A separable force with a repulsive part

(a) An s wave u(r), with u(0) = 0, has the energy ∫u′² − g(∫Au)² + h(∫Bu)², where A = e^(−2r), B = e^(−4r), g = 36 and h = 12. Enclose its lowest energy E₀.
(b) As in (a), with g = 60.

Bounds are rounded outwards (lower ones down, upper ones up), and the test's values are rounded towards 1. Gaps and percentages come from the rounded numbers as printed.

(a) Dropping both positive terms, E₀ ≥ −g∫A² = −36(1/4) = −9. To keep the kinetic energy, let [·, ·] be the form of the inverse of κ² − d²/dr², so that [e^(−ar), e^(−br)] = 1/((a + b)(a + κ)(b + κ)). By Cauchy–Schwarz, E₀ ≥ −κ² exactly when g([A, A] − [A, B]²/(1/h + [B, B])) ≤ 1.

Without the repulsion, κ = 9/8 passes, as g[A, A] = 36(16/625) = 576/625 ≤ 1. So E₀ ≥ −81/64.

At κ = 15/16, [A, A] = 64/2209, [A, B] = 128/11139 and [B, B] = 32/6241. The test gives 36(64/2209 − (128/11139)²/(6625/74892)) ≤ 0.99, so E₀ ≥ −225/256.

At κ = 7/8, [A, A] = 16/529, [A, B] = 32/2691 and [B, B] = 8/1521. The test gives 36(16/529 − (32/2691)²/(539/6084)) ≥ 1.031, so E₀ < −49/64.

So −0.879 ≤ E₀ ≤ −0.765, a gap of 13% of the binding energy. Numerically (uncertified) E₀ ≈ −0.8486. On the same scale the lower bounds −9.000, −1.266 and −0.879 miss it by 961%, 49% and 3.6%, and the upper by 9.9%.

(b) Dropping both positive terms, E₀ ≥ −g∫A² = −60(1/4) = −15.

Without the repulsion, κ = 2 passes, as g[A, A] = 60(1/64) = 15/16 ≤ 1. So E₀ ≥ −4.

At κ = 11/6, [A, A] = 9/529, [A, B] = 6/805 and [B, B] = 9/2450. The test gives 60(9/529 − (6/805)²/(1279/14700)) ≤ 0.983, so E₀ ≥ −121/36.

At κ = 5/3, [A, A] = 9/484, [A, B] = 3/374 and [B, B] = 9/2312. The test gives 60(9/484 − (3/374)²/(605/6936)) ≥ 1.071, so E₀ < −25/9.

So −3.37 ≤ E₀ ≤ −2.77, a gap of 19% of the binding energy. Numerically (uncertified) E₀ ≈ −3.236. On the same scale the lower bounds −15.00, −4.00 and −3.37 miss it by 364%, 24% and 4.1%, and the upper by 14%.